Carrying a lower bound's operators from one geometry to the next: 5 electrons in 4 orbitals of CH₂=CHCH₂···Cl···H with Cl 2.98 Å from C2 and 1.43 Å from H10

The reacting complex CH₂=CHCH₂···Cl···H, with Cl 2.98 Å from C2 and 1.43 Å from H10, in a straight line. We keep 5 electrons in 4 atom-centred combinations of ROHF/6-31G* orbitals of the doublet, and freeze the other 36. They are 1 = s(Cl), 2 = sp(Cl→H10), 3 = s(H10), 4 = sp(C2).

Let a_p and b_p remove an up and a down electron from orbital p, and E_pq = a_p†a_q + b_p†b_q. Then H = Σ h_pq E_pq + ½ Σ (pq|rs) (E_pq E_rs − δ_qr E_ps) is defined by these rounded integrals, with h_pq = h_qp and (pq|rs) = (qp|rs) = (rs|pq). Any others are set to zero. That can drop small repulsion integrals, apart from their mean field, which we add to h. With that and the rounding, this H is only a model of the active space. Energies are in millihartree.
h11 = −2571, h22 = −2209, h33 = −1655, h44 = −1136, h12 = −213, h13 = −118, h14 = −34, h23 = −277, h24 = 10, h34 = −19
(11|11) = 614, (11|22) = 518, (11|33) = 287, (11|44) = 217, (22|22) = 647, (22|33) = 407, (22|44) = 188, (33|33) = 763, (33|44) = 128, (44|44) = 556
(12|12) = 75, (13|13) = 7, (23|23) = 13, (24|24) = 2
(11|12) = −36, (11|13) = 21, (11|14) = −3, (11|23) = −19, (11|24) = 5, (22|12) = 68, (22|13) = 3, (22|14) = 2, (22|23) = 16, (22|24) = 16, (33|12) = 57, (33|13) = −37, (33|14) = 2, (33|23) = 24, (33|24) = 11, (33|34) = −7, (44|12) = −30, (44|13) = 12, (44|14) = −4, (44|23) = −10, (44|24) = −3, (44|34) = −5
(12|13) = −16, (12|23) = 16, (12|24) = 8, (13|23) = −3, (23|24) = 2

E₀ is the lowest energy of this finite-basis H for 5 electrons with total spin 1/2. ⟨H⟩ is linear in the moments γ_pq = ⟨E_pq⟩ and Γ(pq|rs) = ⟨E_pq E_rs⟩ − δ_qr γ_ps, the spin-free one- and two-electron reduced density matrices (RDMs). As H is real, we can take the state to be real, with γ_pq = γ_qp and Γ(pq|rs) = Γ(rs|pq) = Γ(qp|sr). Minimizing ⟨H⟩ over all values of the moments that meet a chosen set of necessary conditions is a semidefinite program, and gives a lower bound (the variational 2-RDM method, or bootstrap).

Our operators are the excitations E_pq, the triplet excitations M_pq = √6 b_p†a_q, the singlet pairs S_pq = b_q a_p + b_p a_q, the triplet pairs T_pq = √6 a_q a_p, the hole pairs S† and T†, and c_p = √2 a_p and c†. The square roots only clear fractions. Averaging a state over all directions of its spin leaves γ and Γ unchanged, so we always do so, for trial states too. Then γ and Γ determine the averages of our operators' products. Normal ordering gives
⟨S_pq†S_rs⟩ = Γ(pr|qs) + Γ(ps|qr)
For holes, add 2δ_pq w_rs + 2δ_rs w_pq − δ_ps w_rq − δ_rq w_ps to each Γ(pq|rs), where w = δ − γ.

The N-representability conditions that we impose are:
- Sum rules, two for the number of electrons and one for the total spin: Σ γ_pp = 5, Σ_r Γ(pq|rr) = 4γ_pq and Σ Γ(pq|qp) = −4.
- Box bounds: 0 ≤ γ_pp ≤ 2, 0 ≤ Γ(pp|qq) ≤ 4, and any other γ is within ±1 and Γ within ±2.
- ⟨A†A⟩ ≥ 0 for each single operator A above.
- The square O†O has ⟨O†O⟩ ≥ 0 for every real combination O of the operators in a chosen basis, so that their moment matrix ⟨A†B⟩ is positive semidefinite. It has a block for each type of operator, and the constant 1 counts as type E. Complete blocks give the P (S, T), Q (S†, T†) and G (E, M) conditions.

This H is small enough to diagonalize, so we do that first. To make a trial state, we take the main kets of the exact lowest state, and optimize and round their amplitudes. This trial state, which we don't normalize, gives an upper bound. In its kets, pq creates the singlet pair a_p†b_q† + a_q†b_p†, pp creates a_p†b_p†, and a lone p creates a_p†.
ψ = 200|11 23 4⟩ + 194|11 22 4⟩ + 122|11 33 4⟩ + 31|11 22 3⟩ − 21|11 33 2⟩ − 12|22 44 1⟩ − 10|22 33 4⟩ − 9|13 22 4⟩ − 9|23 44 1⟩ + 8|11 44 3⟩ + 7|11 44 2⟩ − 6|33 44 1⟩ − 5|12 33 4⟩ − 4|11 24 3⟩ + 3|14 22 3⟩ + 2|12 44 3⟩ + 2|24 33 1⟩
Its energy is U ≈ −7304.916, and its correlation energy, counted from the determinant of its most occupied natural orbitals, is 21. The orbitals hold 1.99, 1.18, 0.84 and 0.99 electrons. By the gap we mean U minus the lower bound, and by a gain or loss a rise or fall of the lower bound. We also solve with complete blocks beforehand, and use that bound and E₀ to judge our progress and decide when to stop.

We start with the operators that act only within orbitals {2, 3}:
Block E: 1, E22, E23, E32, E33
Block M: M22, M23, M32, M33
Block S: S22, S23, S33
Block S†: S22†, S23†, S33†
Block T: T23
Block T†: T23†
Block c: c2, c3
Block c†: c2†, c3†
The bound is then −9369.

At each step we look for single operators or small groups that would rule out the current minimizer, and shortlist them, mainly by cheap estimates that use ψ. We try each candidate by solving again, and keep the one that raises the bound most per operator. Those that we show or work through are picked afterwards: the winner, and a sample that favours large gains and violations. Choices are made before rounding, and ties or very near ties are broken arbitrarily. Gains, losses and computed bounds follow from the rounded gaps, so a very small gain or loss shows as zero. Moments, matrix entries, weights and other diagnostics are each rounded from unrounded values, so they can disagree in the last digits, or show as zero when small. Numbers are computed in floating point unless they are called proved. Proved bounds are rounded outwards, and the windows between them come from the printed numbers, as do percentages. By the minimizer we mean the optimal moments, taken near their analytic centre if they aren't unique.

The dual solution is a certificate: it writes ⟨H⟩ as the bound plus nonnegative terms, such as weighted squares. A term's slack is its value in ψ, so the slacks add up to the gap and show where the bound, or ψ, falls short. In a tight certificate, an operator's square can therefore have a large weight only if the operator nearly annihilates ψ. A certificate's split into squares isn't unique, so squares that we quote in different places can come from different splits. In tables, O combines the new operators, and perhaps some already in the basis, so that its square has a negative average at the minimizer.

Step 1. The gap is 2064. We try 51 candidates, and show 7.
Slack in each block or other part of the certificate, leaving out any that rounds to zero: box bounds 2051, single operators 9, E 1, M 1, S 1, T 1.
Terms with most slack, taking at most one from each block: 179(2 − Γ(11|12)) has 353; 166(2 − Γ(12|44)) has 329.
The off-diagonal moments that lower the minimizer's energy most, relative to ψ, are Γ(12|22) = −2 (0.03 in ψ; coefficient 136 in ⟨H⟩, counting every term with this moment), γ13 = 1 (−0.01 in ψ; coefficient −236 in ⟨H⟩) and Γ(12|33) = −2 (0.01 in ψ; coefficient 114 in ⟨H⟩).
add | O | ⟨O†O⟩ | in ψ | gain
E12 | E12 + 0.8 E33 | −2.5 | 0.71 | 842
E42 | E42 + 0.8 E33 | −2.4 | 1.1 | 74
M11 | M11 + 0.9 M23 | −10 | 0.6 | 96
S13 | S13 − S33 | −6.7 | 1.2 | 279
S11† | S11† + 0.9 S22† | −6.8 | 0.29 | 227
S13† | S13† + 0.9 S22† | −6.8 | 0.43 | 179
T13 | T23 + 0.7 T13 | −4.4 | 1.4 | 24
We keep E12, which moves an electron from sp(Cl→H10) to s(Cl). Since E12 puts an electron into the nearly full s(Cl), it nearly annihilates ψ, and its square averages to only 0.0065 there. The new certificate has E12 in the square of E12 + 0.19 E22 + 0.03 E32 − 0.64 + …, with weight 519, and its cross terms with E12 supply all of the coefficient 32 of Γ(12|23) in ⟨H⟩.

Steps 2 to 24, showing only what we keep:
step | gap | add | O | ⟨O†O⟩ | in ψ | gain
2 | 1222 | E13 | E12 − E13 | −5.9 | 0.01 | 411
3 | 811 | E21 | E12 + 0.8 E21 | −2.4 | 0.50 | 225
4 | 586 | E24 | E24 + 0.8 E22 | −3.8 | 1.3 | 143
5 | 443 | E31 | E13 + 0.8 E31 | −2.2 | 0.70 | 99
6 | 344 | E14 | E13 − E14 | −1.9 | 0.01 | 78
7 | 265.5 | E11 | E12 − 0.7 E11 + 0.7 E21 | −2.8 | 2.3 | 71.1
8 | 194.4 | E43 | E43 − 0.7 E33 | −2.2 | 0.89 | 72.6
9 | 121.8 | E42 | E24 + E42 | −2.9 | 1.1 | 47.8
10 | 74.0 | E34 | E34 + 0.7 E24 − 0.5 E33 | −1.5 | 0.36 | 40.5
11 | 33.5 | T13† | T13† + T23† | −0.85 | 0.001 | 19.9
12 | 13.56 | S11† | S11† + 0.4 S22† | −0.088 | 0.045 | 4.31
13 | 9.25 | E41 | E11 + 0.6 E24 + 0.5 E34 + 0.2 E41 − 2 | −0.015 | 0.037 | 3.39
14 | 5.86 | T34† | T13† − 0.1 T34† | −0.017 | 0.0032 | 1.52
15 | 4.34 | T12† | T12† + 0.8 T13† | −0.026 | 0.0002 | 0.79
16 | 3.55 | S44 | S44 + 0.9 S33 − 0.5 S23 | −0.31 | 0.021 | 0.61
17 | 2.944 | M24 | M22 − 0.7 M23 + 0.6 M33 + 0.2 M24 | −0.055 | 0.0057 | 0.435
18 | 2.509 | M31 | M32 − 0.95 M33 − 0.25 M24 − 0.06 M31 | −0.012 | 0.011 | 0.273
19 | 2.236 | M12 | M23 − 0.8 M12 − 0.6 M22 − 0.14 M24 | −0.019 | 0.013 | 0.302
20 | 1.934 | M44 | M23 + 0.6 M12 + 0.6 M33 − 0.07 M44 + 0.05 M31 | −0.012 | 0.012 | 0.212
21 | 1.722 | T24† | T12† − 0.2 T24† − 0.1 T34† | −0.0054 | 0.0032 | 0.268
22 | 1.454 | T14† | T14† + 0.7 T13† + 0.7 T23† | −0.016 | 0.0068 | 0.199
23 | 1.255 | S12†, S24†, S44† | S44† − 0.9 S12† − 0.4 S24† | −0.086 | 0.0035 | 0.324
24 | 0.931 | M11 | M22 + M33 + 0.7 M11 + 0.2 M24 | −0.0072 | 0.011 | 0.145

With 26 operators added, the gap is 0.786. We stop here, and accept this gap against the 0.213 that complete blocks would leave. We try removing each operator in turn, and drop S22, T23, c2, c3, c2† and c3†, which add little. The gap is then 0.789.

The sum-of-squares certificate for the conditions that we chose, rounded to rational numbers and verified in exact arithmetic, proves E₀ ≥ −7305.706. These are some of its main squares:
weight | operator | slack
567 | E33 + 0.62 E22 + 0.42 E11 − 2.52 + … | 0.14
209 | E22 − 0.51 E23 + 0.33 E11 − 1.61 + … | 0.06
44 | M23 + 0.69 M33 + 0.38 M12 − 0.34 M32 + … | 0.13
37 | M22 + 0.68 M12 + 0.63 M33 + 0.4 M11 + … | 0.11
The sum E22 + E33 counts the electrons in sp(Cl→H10) and s(H10) together, and that number fluctuates much less than its parts: its variance is 0.016 in ψ, against 0.36 for E33 alone.
The operator E22 − 1.2 E23 takes an electron from the antibonding combination of sp(Cl→H10) and s(H10), φ2 − 1.2φ3 (where φ_p is orbital p), which holds only 0.05 electrons. So its square averages to only 0.14 in ψ, against 1.7 for E22 alone.
The operator M23 + 0.8 M33 puts an electron into the bonding combination of sp(Cl→H10) and s(H10), φ2 + 0.8φ3, which already holds 1.96 electrons. So its square averages to only 0.082 in ψ, against 0.67 for M23 alone.

With the trial state, we have proved −7305.706 ≤ E₀ ≤ −7304.916, a window of 0.790, or 3.8% of ψ's correlation energy. Our earlier diagonalization gave E₀ ≈ −7304.974, so the lower bound is off by 0.732 and the upper by 0.058.

The next geometry: 5 electrons in 4 orbitals of CH₂=CHCH₂···Cl···H with Cl 2.47 Å from C2 and 1.56 Å from H10. We number each geometry's orbitals to match the last as well as we can, by their names, integrals and mean-field density, and carry each operator over by those numbers. H now has these integrals:
h11 = −2629, h22 = −2189, h33 = −1604, h44 = −1273, h12 = −170, h13 = −116, h14 = −95, h23 = −210, h24 = 48, h34 = −26
(11|11) = 610, (11|22) = 529, (11|33) = 278, (11|44) = 261, (22|22) = 622, (22|33) = 376, (22|44) = 229, (33|33) = 735, (33|44) = 142, (44|44) = 569
(12|12) = 87, (13|13) = 5, (14|14) = 2, (23|23) = 11, (24|24) = 5
(11|12) = −36, (11|13) = 17, (11|14) = 2, (11|23) = −19, (11|24) = 3, (22|12) = 60, (22|13) = 6, (22|14) = 8, (22|23) = 8, (22|24) = 20, (33|12) = 57, (33|13) = −28, (33|14) = 5, (33|23) = 16, (33|24) = 16, (33|34) = −13, (44|12) = −44, (44|13) = 14, (44|14) = −6, (44|23) = −13, (44|24) = −8, (44|34) = −8
(12|13) = −14, (12|23) = 17, (12|24) = 14, (13|24) = −2, (23|24) = 3

As before, we first diagonalize H, solve with complete blocks, and make a trial state:
ψ = 200|11 23 4⟩ + 195|11 22 4⟩ + 122|11 33 4⟩ + 82|11 22 3⟩ − 44|11 33 2⟩ − 34|11 24 3⟩ + 29|11 44 3⟩ − 28|22 44 1⟩ + 23|11 44 2⟩ − 23|23 44 1⟩ + 22|14 22 3⟩ − 15|33 44 1⟩ + 12|24 33 1⟩ − 11|22 33 4⟩ + 9|12 44 3⟩ − 8|22 33 1⟩ − 3|12 33 4⟩ + 2|22 44 3⟩
Its energy is U ≈ −7309.958, and its correlation energy, counted from the determinant of its most occupied natural orbitals, is 30. The orbitals hold 1.97, 1.19, 0.87 and 0.97 electrons.

With the same 41 operators, the bound is −7313.75 and the gap is 3.79. This is what removing some of them would lose, for the last H and for this one:
operator | loss before | loss now
E11 | 5.69 | 35.3
E13 | 0.260 | 1.15
E24 | 1.267 | 8.37
M11 | 0.146 | 0.11
M24 | 0.300 | 0.75
S11† | 3.21 | 4.10
S23† | 0.577 | 1.04
T13† | 0.112 | 0.05
T23† | 0.054 | 0.15

If a square averages to −v at the minimizer, forcing it up to zero should raise the bound by about kv²/2, where k is its stiffness. A new operator often gains more than that, since it allows other squares too. One extra solve gives the stiffness of every square: 1/k = gᵀ(∇²Φ)⁻¹g, where g is the gradient of that average with respect to the independent moments, and Φ = −μ Σ log det is the interior-point solver's barrier, summed over the blocks and scalar inequalities, at the central path's point with μ = gap/200. These estimates can be a poor guide, so we leave them out at steps where box bounds account for much of the gap.

Step 1. The gap is 3.79. We try 21 candidates, and show 10.
Terms with most slack: the square of M23 + 0.77 M33 − 0.49 M32 + 0.48 M12 + … with weight 31 has 0.8; the square of E33 + 0.57 E22 + 0.45 E11 − 2.57 + … with weight 442 has 0.5.
(a) The minimizer has Γ(11|13) = 0.001 (0.010 in ψ; coefficient 34 in ⟨H⟩). For A = S11†, B = S13† and C = S24†,
⟨A†A⟩ = 4 − 4γ11 + 2Γ(11|11) = 0.0061
⟨A†B⟩ = −2γ13 + 2Γ(11|13) = −0.0104, ⟨B†B⟩ = 2 − γ11 − γ33 + Γ(11|33) + Γ(13|31) = 0.0138
⟨A†C⟩ = 2Γ(12|14) = −0.005, ⟨B†C⟩ = Γ(12|34) + Γ(14|32) = 0.065, ⟨C†C⟩ = 2 − γ22 − γ44 + Γ(22|44) + Γ(24|42) = 0.59
So O = A + B − 0.1C has ⟨O†O⟩ = −0.0070, against 0.00031 in ψ.
Adding S13† would give the enlarged matrix the lowest eigenvalue −0.0073, whose eigenvector's square has stiffness 19000, which suggests a gain of 0.51. It gains 0.50.
(b) The minimizer has γ24 = −0.277 (−0.252 in ψ; coefficient 96 in ⟨H⟩) and Γ(23|24) = −0.078 (−0.098 in ψ; coefficient 6 in ⟨H⟩). For A = S22†, B = S34†, C = S24† and D = S23†,
⟨A†A⟩ = 4 − 4γ22 + 2Γ(22|22) = 0.369
⟨A†B⟩ = 2Γ(23|24) = −0.155, ⟨B†B⟩ = 2 − γ33 − γ44 + Γ(33|44) + Γ(34|43) = 0.402
⟨A†C⟩ = −2γ24 + 2Γ(22|24) = 0.172, ⟨B†C⟩ = −γ23 + Γ(23|44) + Γ(24|43) = −0.479, ⟨C†C⟩ = 2 − γ22 − γ44 + Γ(22|44) + Γ(24|42) = 0.59
⟨A†D⟩ = −2γ23 + 2Γ(22|23) = −0.648, ⟨B†D⟩ = −γ24 + Γ(23|34) + Γ(24|33) = 0.276, ⟨C†D⟩ = −γ34 + Γ(22|34) + Γ(23|42) = −0.161, ⟨D†D⟩ = 2 − γ22 − γ33 + Γ(22|33) + Γ(23|32) = 1.19
So O = A − B − 0.8C + 0.6D has ⟨O†O⟩ = −0.11, against 0.055 in ψ.
Adding S34† would give eigenvalue −0.047 and stiffness 400, so we expect 0.44. It gains 0.40.
Gains from other candidates: M14 → 0.23; M21, M34 and M42 → 0.63; M34 → 0.43; M42 → 0.12; M43 → 0.07; S11 → 0.04; S14 → 0.37; S14, S22 and S24 → 0.82.
We keep S13†, which puts a singlet pair into s(Cl) and s(H10). Since S13† puts an electron into the nearly full s(Cl), it nearly annihilates ψ, and its square averages to only 0.0090 there. The new certificate has S13† in the square of S13† + 0.66 S23† + 0.49 S22† + 0.43 S11† + 0.42 S33† + …, with weight 65, and its cross terms with S13† supply −222 of the coefficient −232 of γ13 in ⟨H⟩.

Step 2. The gap is 3.29. We try 22 candidates, and show 10.
Slack by part: E 1.37, M 1.04, S 0.49, S† 0.19, T† 0.20.
(a) The minimizer has Γ(23|44) = 0.863 (0.882 in ψ; coefficient −26 in ⟨H⟩) and Γ(34|43) = −0.57 (−0.53 in ψ; coefficient 0 in ⟨H⟩). For A = S12†, B = S24† and C = S34†,
⟨A†A⟩ = 2 − γ11 − γ22 + Γ(11|22) + Γ(12|21) = 0.016
⟨A†B⟩ = −γ14 + Γ(12|24) + Γ(14|22) = −0.078, ⟨B†B⟩ = 2 − γ22 − γ44 + Γ(22|44) + Γ(24|42) = 0.584
⟨A†C⟩ = Γ(13|24) + Γ(14|23) = 0.039, ⟨B†C⟩ = −γ23 + Γ(23|44) + Γ(24|43) = −0.479, ⟨C†C⟩ = 2 − γ33 − γ44 + Γ(33|44) + Γ(34|43) = 0.406
So O = A + 0.7B + 0.7C has ⟨O†O⟩ = −0.023, against 0.014 in ψ.
Adding S34† would give eigenvalue −0.026 and stiffness 340, so we expect 0.11. It gains 0.24.
(b) The minimizer has Γ(34|34) = −0.024 (−0.010 in ψ; coefficient 0 in ⟨H⟩) and Γ(24|34) = 0.007 (−0.006 in ψ; coefficient 0 in ⟨H⟩). For A = S44, B = S33, C = S23 and D = S14,
⟨A†A⟩ = 2Γ(44|44) = 0.096
⟨A†B⟩ = 2Γ(34|34) = −0.049, ⟨B†B⟩ = 2Γ(33|33) = 0.429
⟨A†C⟩ = 2Γ(24|34) = 0.013, ⟨B†C⟩ = 2Γ(23|33) = 0.705, ⟨C†C⟩ = Γ(22|33) + Γ(23|32) = 1.25
⟨A†D⟩ = 2Γ(14|44) = 0.248, ⟨B†D⟩ = 2Γ(13|43) = 0.015, ⟨C†D⟩ = Γ(12|43) + Γ(13|42) = −0.02, ⟨D†D⟩ = Γ(11|44) + Γ(14|41) = 0.95
So O = A + 0.9B − 0.5C − 0.3D has ⟨O†O⟩ = −0.057, against 0.027 in ψ.
Adding S14 would give eigenvalue −0.026 and stiffness 1800, so we expect 0.61. It gains 0.32.
Gains from other candidates: M13 → 0.05; M34 → 0.19; M34 and M42 → 0.28; M41 → 0.18; S12 → 0.02; S13 → 0.18; S22 → 0.07; S14† → 0.20.
We keep S14, which takes a singlet pair from s(Cl) and sp(C2). To see why S44 and S14 go together, note that S44|23 44 1⟩ = −2 S14|11 23 4⟩. These kets have amplitudes −23 and 200 in ψ, so they cancel in S44 − 0.23 S14. Its square averages to 0.038 in ψ, against 0.10 for S44 alone. The new certificate has S14 in the square of S33 + 0.89 S44 − 0.56 S23 − 0.23 S14, with weight 7.0, and its cross terms with S14 supply −5.8 of the coefficient −12 of Γ(14|44) in ⟨H⟩.

Step 3. The gap is 2.971. We try 22 candidates, and show 8.
add | lowest eigenvector of the enlarged matrix | eigenvalue −v | eigenvector's square in ψ | k | kv²/2 | gain
M34 | 0.7 M32 − 0.4 M33 + 0.3 M22 + 0.3 M34 + … | −0.016 | 0.0080 | 520 | 0.067 | 0.174
M41 | 0.5 M33 + 0.5 M11 + 0.5 M12 + 0.08 M41 + … | −0.0038 | 0.0077 | 23000 | 0.17 | 0.239
M42 | 0.7 M22 + 0.4 M32 − 0.4 M23 − 0.2 M42 + … | −0.0068 | 0.025 | 1800 | 0.042 | 0.059
S11, S13 | 0.7 S33 + 0.6 S44 − 0.4 S23 − 0.1 S14 + … | −0.010 | 0.0034 | 12000 | 0.60 | 0.161
S24 | 0.9 S44 + 0.2 S33 − 0.2 S14 + 0.2 S24 + … | −0.0055 | 0.0050 | 4200 | 0.064 | 0.076
S34 | 0.8 S44 + 0.4 S33 − 0.2 S23 + 0.2 S34 + … | −0.0040 | 0.011 | 5800 | 0.046 | 0.051
S14† | 0.7 S14† + 0.4 S33† + 0.4 S23† + 0.3 S11† + … | −0.011 | 0.0009 | 4400 | 0.27 | 0.286
S34† | 0.6 S34† + 0.4 S24† − 0.4 S23† + 0.3 S12† + … | −0.022 | 0.010 | 440 | 0.11 | 0.261
We keep S14†, which puts a singlet pair into s(Cl) and sp(C2).

Step 4. The gap is 2.685. We try 22 candidates, and show 6.
Terms with most slack: the square of M23 + 0.87 M12 + 0.82 M33 − 0.33 M32 + … with weight 39 has 0.8; the square of E33 + 0.52 E22 + 0.41 E11 − 2.41 + … with weight 470 has 0.5; the square of S33 + 0.97 S44 − 0.55 S23 − 0.28 S14 with weight 6.4 has 0.18.
add | eigenvector | −v | in ψ | k | kv²/2 | gain
M34 | 0.7 M32 − 0.4 M33 + 0.3 M34 + 0.3 M22 + … | −0.017 | 0.0077 | 740 | 0.11 | 0.218
M34, M42 | 0.7 M32 + 0.4 M22 + 0.3 M34 − 0.3 M12 + … | −0.026 | 0.012 | 460 | 0.16 | 0.339
S11, S13 | 0.7 S33 + 0.6 S44 − 0.4 S23 − 0.2 S14 + … | −0.0094 | 0.0036 | 12000 | 0.53 | 0.147
S13 | 0.7 S33 + 0.6 S44 − 0.4 S23 − 0.08 S13 + … | −0.0057 | 0.0065 | 13000 | 0.21 | 0.087
S34 | 0.8 S44 + 0.4 S33 − 0.2 S14 + 0.2 S34 + … | −0.0045 | 0.011 | 6100 | 0.062 | 0.062
S34† | 0.6 S34† − 0.4 S23† + 0.4 S24† + 0.3 S12† + … | −0.017 | 0.010 | 560 | 0.081 | 0.223
We keep S34†, which puts a singlet pair into s(H10) and sp(C2). The operator S34† + 1.2 S24† puts an electron into the bonding combination of s(H10) and sp(Cl→H10), φ3 + 1.2φ2, which already holds 1.93 electrons. So its square averages to only 0.11 in ψ, against 0.45 for S34† alone. The new certificate has S34† in the square of S12† − 0.77 S33† − 0.55 S23† + 0.48 S14† + 0.41 S24† + 0.4 S34† + …, with weight 28, and its cross terms with S34† supply 11 of the coefficient 28 of Γ(13|44) in ⟨H⟩.

Step 5. The gap is 2.462. We try 18 candidates, and show 8.
Slack by part: E 0.84, M 0.94, S 0.20, S† 0.29, T† 0.19.
add | eigenvector | −v | in ψ | k | kv²/2 | gain
M13 | 0.7 M12 − 0.6 M13 + 0.2 M33 + 0.2 M23 + … | −0.0017 | 0.0066 | 18000 | 0.026 | 0.075
M34 | 0.6 M32 − 0.5 M33 − 0.4 M23 + 0.3 M34 + … | −0.013 | 0.0053 | 3700 | 0.31 | 0.439
M42 | 0.6 M23 − 0.6 M22 − 0.4 M32 + 0.09 M42 + … | −0.0014 | 0.015 | 11000 | 0.011 | 0.027
S11, S13 | 0.7 S33 + 0.5 S44 − 0.4 S23 − 0.2 S14 + … | −0.011 | 0.0033 | 15000 | 0.91 | 0.216
S12, S22, S24 | 0.7 S44 − 0.5 S23 + 0.4 S22 + 0.3 S24 + … | −0.013 | 0.0054 | 4900 | 0.41 | 0.235
S13 | 0.7 S33 + 0.5 S44 − 0.4 S23 − 0.09 S13 + … | −0.0067 | 0.0060 | 18000 | 0.40 | 0.128
S22 | 0.7 S33 + 0.7 S44 − 0.3 S23 − 0.09 S22 + … | −0.00073 | 0.010 | 24000 | 0.006 | 0.012
S24 | 0.8 S44 + 0.4 S33 − 0.2 S23 + 0.1 S24 + … | −0.0034 | 0.0079 | 13000 | 0.075 | 0.060
We keep M34, which moves an electron from sp(C2) to s(H10) and flips its spin. The operator M34 + 1.2 M24 puts an electron into the bonding combination of s(H10) and sp(Cl→H10), φ3 + 1.2φ2, which already holds 1.93 electrons. So its square averages to only 0.26 in ψ, against 1.8 for M34 alone. The new certificate has M34 in the square of M23 − 0.83 M32 + 0.73 M33 − 0.27 M34 − 0.16 M24 + …, with weight 25, and its cross terms with M34 supply 34 of the coefficient 96 of γ24 in ⟨H⟩.

With 5 operators added, the gap is 2.023. We stop here, and accept this gap against the 0.987 that complete blocks would leave. We try removing each operator in turn, but drop none.

The sum-of-squares certificate for the conditions that we chose, rounded to rational numbers and verified in exact arithmetic, proves E₀ ≥ −7311.981. These are some of its main squares:
weight | operator | slack
507 | E33 + 0.64 E22 + 0.47 E11 − 2.63 + … | 0.46
83 | E22 + 0.71 E11 − 0.67 E14 − 2.25 + … | 0.09
45 | M23 + 0.74 M33 + 0.73 M12 − 0.41 M32 + … | 0.46
14 | M12 + 0.85 M32 + 0.83 M22 + 0.25 M24 + … | 0.11

With the trial state, we have proved −7311.981 ≤ E₀ ≤ −7309.957, a window of 2.024, or 6.7% of ψ's correlation energy. Our earlier diagonalization gave E₀ ≈ −7310.057, so the lower bound is off by 1.924 and the upper by 0.100.

The next geometry: 5 electrons in 4 orbitals of CH₂=CHCH₂···Cl···H with Cl 2.19 Å from C2 and 1.74 Å from H10. The orbitals are now 1 = s(Cl), 2 = p(Cl→C2), 3 = s(H10), 4 = sp(C2→Cl). H now has these integrals:
h11 = −2682, h22 = −2116, h33 = −1511, h44 = −1348, h12 = −57, h13 = −148, h14 = −109, h23 = 116, h24 = −159, h34 = −34
(11|11) = 593, (11|22) = 541, (11|33) = 296, (11|44) = 257, (22|22) = 571, (22|33) = 282, (22|44) = 313, (33|33) = 650, (33|44) = 148, (44|44) = 636
(12|12) = 106, (13|13) = 3, (14|14) = 2, (23|23) = 10, (24|24) = 10, (34|34) = 2
(11|12) = −22, (11|13) = 8, (11|14) = 10, (11|23) = 3, (11|24) = −9, (22|12) = 32, (22|13) = 16, (22|14) = 10, (22|23) = 15, (22|24) = 4, (33|12) = −59, (33|13) = −10, (33|14) = 10, (33|23) = −24, (33|24) = −10, (33|34) = −16, (44|12) = 55, (44|13) = 9, (44|14) = −16, (44|23) = 21, (44|24) = 2, (44|34) = −13
(12|13) = 3, (12|14) = −8, (12|23) = 24, (12|24) = 17, (14|23) = −2, (23|24) = 4, (24|34) = 2

As before, we first diagonalize H, solve with complete blocks, and make a trial state:
ψ = 50|11 22 3⟩ + 36|11 24 3⟩ + 33|11 22 4⟩ − 26|11 23 4⟩ + 22|11 44 3⟩ + 19|11 33 4⟩ + 15|11 33 2⟩ − 11|11 44 2⟩ − 11|22 33 1⟩ − 8|24 33 1⟩ − 6|22 34 1⟩ + 6|23 44 1⟩ + 5|12 33 4⟩ − 5|33 44 1⟩ + 4|13 22 4⟩ − 4|22 44 1⟩ − 2|22 44 3⟩
Its energy is U ≈ −7282.433. The orbitals hold 1.94, 1.27, 0.98 and 0.81 electrons.

With the same 46 operators, the bound is −7289.83 and the gap is 7.40. This is what removing some of them would lose, for the last H and for this one:
operator | loss before | loss now
E14 | 0.242 | 0.52
E23 | 1.81 | 3.05
E24 | 2.04 | 5.02
E32 | 1.86 | 5.20
M32 | 0.546 | 0.45
S33 | 1.54 | 0.49

Step 1. The gap is 7.40. We try 14 candidates, and show 7.
Terms with most slack: the square of E33 + 0.7 E11 + 0.57 E22 − 2.98 + … with weight 508 has 2.0; the square of S33 + 0.61 S44 + 0.5 S23 − 0.29 S14 with weight 9.5 has 1.5.
(a) The minimizer has Γ(44|44) = 0.099 (0.128 in ψ), Γ(24|44) = 0.253 (0.242 in ψ; coefficient 4 in ⟨H⟩), Γ(11|44) = 1.55, Γ(12|44) = 0.01, Γ(14|41) = −0.79, Γ(14|42) = 0.04, Γ(14|44) = 0.078, Γ(22|44) = 0.83 and Γ(24|42) = 0.22. For O = S44 − 0.4 S24 − 0.2 S14,
⟨O†O⟩ = 2Γ(44|44) + 0.16[Γ(22|44) + Γ(24|42)] + 0.04[Γ(11|44) + Γ(14|41)] − 1.6Γ(24|44) − 0.8Γ(14|44) + 0.16[Γ(12|44) + Γ(14|42)] = 0.198 + 0.168 + 0.030 − 0.405 − 0.062 + 0.008 = −0.063, against 0.021 in ψ.
Adding S24 would give eigenvalue −0.074 and stiffness 1700, so we expect 4.7. It gains 4.21.
(b) The minimizer has Γ(24|24) = 0.155 (0.21 in ψ; coefficient 10 in ⟨H⟩), Γ(22|22) = 0.69 and Γ(22|24) = 0.51. For O = S44 − 0.7 S24 + 0.3 S22,
⟨O†O⟩ = 2Γ(44|44) + 0.49[Γ(22|44) + Γ(24|42)] + 0.18Γ(22|22) − 2.8Γ(24|44) + 1.2Γ(24|24) − 0.84Γ(22|24) = 0.198 + 0.515 + 0.124 − 0.708 + 0.186 − 0.428 = −0.113, against 0.035 in ψ.
Adding S22 and S24 would give eigenvalue −0.13 and stiffness 930, so we expect 7.9, except that a gain can't exceed the gap. They gain 4.93, and separately they gain 0.11 and 4.21.
Gains from other candidates: M41 → 0.17; M42 → 1.07; S12 → 1.53; S13 → 3.51; S13, S22 and S24 → 5.01.
We keep S24, which takes a singlet pair from p(Cl→C2) and sp(C2→Cl). Note that S44|11 44 3⟩ = S24|11 24 3⟩. These kets have amplitudes 22 and 36 in ψ, so they cancel in S44 − 0.61 S24. Its square averages to 0.048 in ψ, against 0.26 for S44 alone. The new certificate has S24 in the square of S44 − 0.45 S24 − 0.16 S14 − 0.09 S23 + …, with weight 107.

With 1 operator added, the gap is 3.19. We stop here, and accept this gap against the 1.963 that complete blocks would leave. We try removing each operator in turn, and drop 11 that add little. We keep these, with a gap of 3.21:
Complete blocks: S†, T†
Block E: all but E44
Block S: S14, S23, S24, S44

The sum-of-squares certificate for the conditions that we chose, rounded to rational numbers and verified in exact arithmetic, proves E₀ ≥ −7285.65. These are some of its main squares:
weight | operator | slack
252 | E33 − 0.39 E12 − 0.27 E23 − 1.13 + … | 0.42
111 | S44 − 0.46 S24 − 0.16 S14 − 0.09 S23 | 1.04
101 | E14 − 0.63 E22 − 0.52 E12 + 1.5 + … | 0.18
70 | S24† + 0.81 S44† + 0.37 S13† + 0.23 S22† + … | 0.40

With the trial state, we have proved −7285.65 ≤ E₀ ≤ −7282.43, a window of 3.22. Our earlier diagonalization gave E₀ ≈ −7282.99, so the lower bound is off by 2.66 and the upper by 0.56.

Here is a summary, with the gap that each H has if we give it the final basis, or complete blocks:
Cl–C2 minus Cl–H10 in Å | gap at first | added | dropped | kept | gap then | with the final basis | with complete blocks
1.55 | 2064 | 26 | 6 | 41 | 0.789 | 3.24 | 0.213
0.91 | 3.79 | 5 | 0 | 46 | 2.023 | 5.29 | 0.987
0.45 | 7.40 | 1 | 11 | 36 | 3.21 | 3.21 | 1.963